Is there a gap in a qutrit chain with the move 11 ↔ 20?

Each site of an infinite chain has the states |0⟩, |1⟩, |2⟩, and H = Σhᵢ, where hᵢ acts on 2 consecutive sites as P₁ + (1/2)P₂, with orthogonal projectors on
P₁: 3|11⟩ − 2|20⟩
P₂: |10⟩
Bound Δ, the infimum of the positive spectrum over all finite defects and domain walls between zero-energy states.

All bounds are rounded outwards (lower ones down, upper ones up). The percentage width comes from the printed bounds.

The moves conserve the count N(1) + 2N(2). Up to period 3, the repeating patterns on which no term acts are 0, 2, 12 and 122.

Upper bounds. H maps a finite defect in such patterns only to other shapes and positions of it, and any positive level among these is at least Δ. A search of thousands of defects for low levels gave these examples:
- …222 0 222… and …222 11 222… form a closed class, which stays in place. On it 13H = [[4,−6], [−6,9]]. Here there is 1 zero mode, and the next level is 1.
- …000 1 000… cannot move. On it H = 1/2.
- …222 000… and …222 11 000… form a closed class, which stays in place. On it 26H = [[8,−12], [−12,31]]. Here the lowest level is (39 − √1105)/52 ≤ 0.110740.

On 3 sites, h₁+h₂ splits the strings on which it acts into connected classes:
010 (and 4 more with this spectrum): 1/2
011 020 (and 2 more with this spectrum): [[9,−6], [−6,4]]/13, eigenvalues 0, 1
110 200: [[31,−12], [−12,8]]/26, characteristic polynomial 26x² − 39x + 4, eigenvalues (39 − √1105)/52, (39 + √1105)/52
111 120 201: [[18,−6,−6], [−6,4,0], [−6,0,4]]/13, eigenvalues 0, 4/13, 22/13

A short certificate, checked exactly, is M = 0.363{h₁,h₂} + 0.447{h₂,h₃} + 0.19{h₃,h₄} + 0.5{h₁,h₃} + 0.5{h₂,h₄} + {h₁,h₄} + ΣᵢΣ_P aᵢ(P) g(P) Pᵢ ≥ 0, where h = Σg(P) P:
projector | g | a₁, a₂, a₃, a₄ | g − Σa
P₁ | 1 | 0.23, 0.368, 0.262, 0.078 | 0.062
P₂ | 1/2 | 0.001, 0.2, 0.189, 0.048 | 0.062
The anticommutators have total weight 1 at each distance up to 3, as in H², and farther terms commute and have products ≥ 0. So the translates of M add up to at most H² − 0.062H, and Δ ≥ 0.062.

Lower bounds. Let εₘ be the least nonzero level of m consecutive terms with open ends. Terms more than 1 apart commute, so their products are ≥ 0, and ‖h‖ ≤ 1. Squaring the block and adding its translates, as Knabe did, then gives Δ ≥ (mεₘ − 1)/(m − 1), which no length below makes positive. Gosset and Mozgunov's weights j(m + 1 − j) on the terms give (ε₇ − 1/12) at m = 7. More flexibly, a semidefinite program makes Σᵢⱼhᵢhⱼ/(m − |i − j|) − γΣhᵢ/m + Y⊗1 − 1⊗Y ≥ 0 on the block, where Y acts on the excited states of m − 1 terms, within each class of strings that they connect. Over all translates Y cancels and only distant products are missing, so H² ≥ γH and Δ ≥ γ.
m | largest matrix | εₘ ≥ | in the class of | Gosset–Mozgunov | unknowns in Y | γ | seconds
2 | 3 | 0.1107 | 110 | none | 2 | fails (≈ −0.38) | 0.01
3 | 5 | 0.1107 | 0110 | none | 14 | 0.0554 | 0.07
4 | 8 | 0.1107 | 00110 | none | 68 | 0.110739 | 0.3
5 | 13 | 0.1107 | 000110 | none | – | not run | 0.07
6 | 21 | 0.1107 | 0000110 | 0.00368 | – | not run | 0.1
7 | 34 | 0.1107 | 00000110 | 0.0273 | – | not run | 0.3

What mattered at m = 4. Each version of that inequality is limited by a worst block state (uncertified), whose products at distance 0, 1, … add up to about the best γ, in units of its energy. With Y = 0 it has 14, 39, 31, 16% of its energy on successive terms (averaged over degenerate states), whereas Y forces equal shares.
version | % of its energy in the leading parts of h | products by distance | γ
Y = 0 | P₂: 65, P₁: 35 | 0.674, −0.747, ≈0, ≈0 | none
no products beyond distance 1 | P₁: 100 | 1.000, −1.132 | none
full | P₂: 70, P₁: 30 | 0.652, −0.542, ≈0, ≈0 | 0.110739

So 0.110739 ≤ Δ ≤ 0.110740, a width of under 0.001% of the upper bound.